Seven quantum particles joined as a network of 9 bonds: bounds from springs

Seven distinguishable particles of mass 1 move in the three-dimensional continuum at zero total momentum. They are bonded along 13, 16, 23, 26, 34, 35, 47, 56, 67, and H = Σpᵢ²/2mᵢ + Σ_bonds v(r), with ħ = 1. Bound the ground-state energy E for v = −1/√r and v = r⁴.

Bounds are rounded outwards (lower ones down, upper ones up), and the constants in their formulas in the safe direction. Percentages come from the printed numbers.

If the kinetic energy is at least Σap², with each p conjugate to its bond, then E is at least the sum of the lowest levels e(a) of ap² + v. The naive split divides each particle's 1/2m equally among its bonds. Any springs kr²/2 on the bonds give a split that wastes nothing: if their ground state has ⟨r²⟩ = (3/2)D on a bond, then a = kD²/2 and p = Σₗ⟨rₗ·r⟩pₗ/⟨r²⟩ (optimized Hall–Post). In the tables D, a and e are rounded down in turn, and sums count each bond of a row. For k = 1 the normal modes' z = ω² solve (z − 2)²(z² − 7z + 7)(z² − 7z + 11) = 0, and are 1.21, 2, 2, 2.38, 4.62, 5.79, so Σω = ΣD ≈ 10.03.
bonds | naive a | D | a
13, 16, 23, 26, 35, 56 | 1/4 + 1/8 = 3/8 | 1.09277 | 0.59707
34, 67 | 1/8 + 1/4 = 3/8 | 1.13753 | 0.64698
47 | 1/4 + 1/4 = 1/2 | 1.19493 | 0.71392

For v = −1/√r, scaling gives e(a) ≥ −0.438042/a^(1/3). The best springs obey k ∝ 1/D^(5/4), solved by iteration (0.05 s) and rounded.
bond | naive e | e at k = 1 | tuned k | D | a | e
13 (×6) | −0.6075 | −0.52021 | 1 | 1.09665 | 0.60132 | −0.51898
34 (×2) | −0.6075 | −0.50647 | 0.89 | 1.20427 | 0.64536 | −0.50690
47 | −0.5519 | −0.49012 | 0.8 | 1.31173 | 0.68825 | −0.49614
Summing over bonds gives E ≥ −5.4119 (naive), −4.62432 (k = 1) and −4.62382 (tuned k). Parabolas α + 0.03 kr²/2 that touch v lie above it, so envelope theory gives Σα + (3/2)Σω ≤ −6.3449 + 14.6595 × √0.03, and E ≤ −3.8058. A Gaussian with variances sD has ⟨H⟩ ≤ 3.6649/s − 7.4881/s^(1/4), so E ≤ −4.4893 at s = 2.45. Write it as exp(−ρ²/4s). Any function of this hyperradius ρ sees at most −0.81443∇² − 15.150/√ρ in 18 dimensions, the operator that reproduces those terms, so E ≤ −4.5136.
Thus −4.62382 ≤ E ≤ −4.5136. Relative to the best upper bound, the three splits fall short by 20%, 2.5% and 2.4%, and the envelope misses by 16%. Tuning the springs closes under 1% of the gap left at k = 1.

For v = r⁴, scaling gives e(a) ≥ 3.79967 a^(2/3). The best springs obey k ∝ D, solved by iteration (0.06 s) and rounded.
bond | naive e | e at k = 1 | tuned k | D | a | e
13 (×6) | 1.975 | 2.6941 | 0.94 | 1.12624 | 0.59615 | 2.6914
34 (×2) | 1.975 | 2.8423 | 0.96 | 1.15979 | 0.64565 | 2.8384
47 | 2.393 | 3.0351 | 1 | 1.20222 | 0.72266 | 3.0598
Summing over bonds gives E ≥ 18.193 (naive), 24.8843 (k = 1) and 24.8850 (tuned k). Parabolas α + 3.73 kr²/2 that touch v lie below it, so envelope theory gives Σα + (3/2)Σω ≥ −7.083 + 14.671 × √3.73, and E ≥ 21.251. A Gaussian with variances sD has ⟨H⟩ ≤ 3.6679/s + 176.20 s², so E ≤ 25.199 at s = 0.218. Functions of its hyperradius see at most −0.81509∇² + 0.48945 ρ⁴ in 18 dimensions, so E ≤ 25.116.
Thus 24.8850 ≤ E ≤ 25.116. Relative to the best upper bound, the three splits fall short by 28%, 0.92% and 0.92%, and the envelope misses by 15%. Tuning the springs closes under 1% of the gap left at k = 1.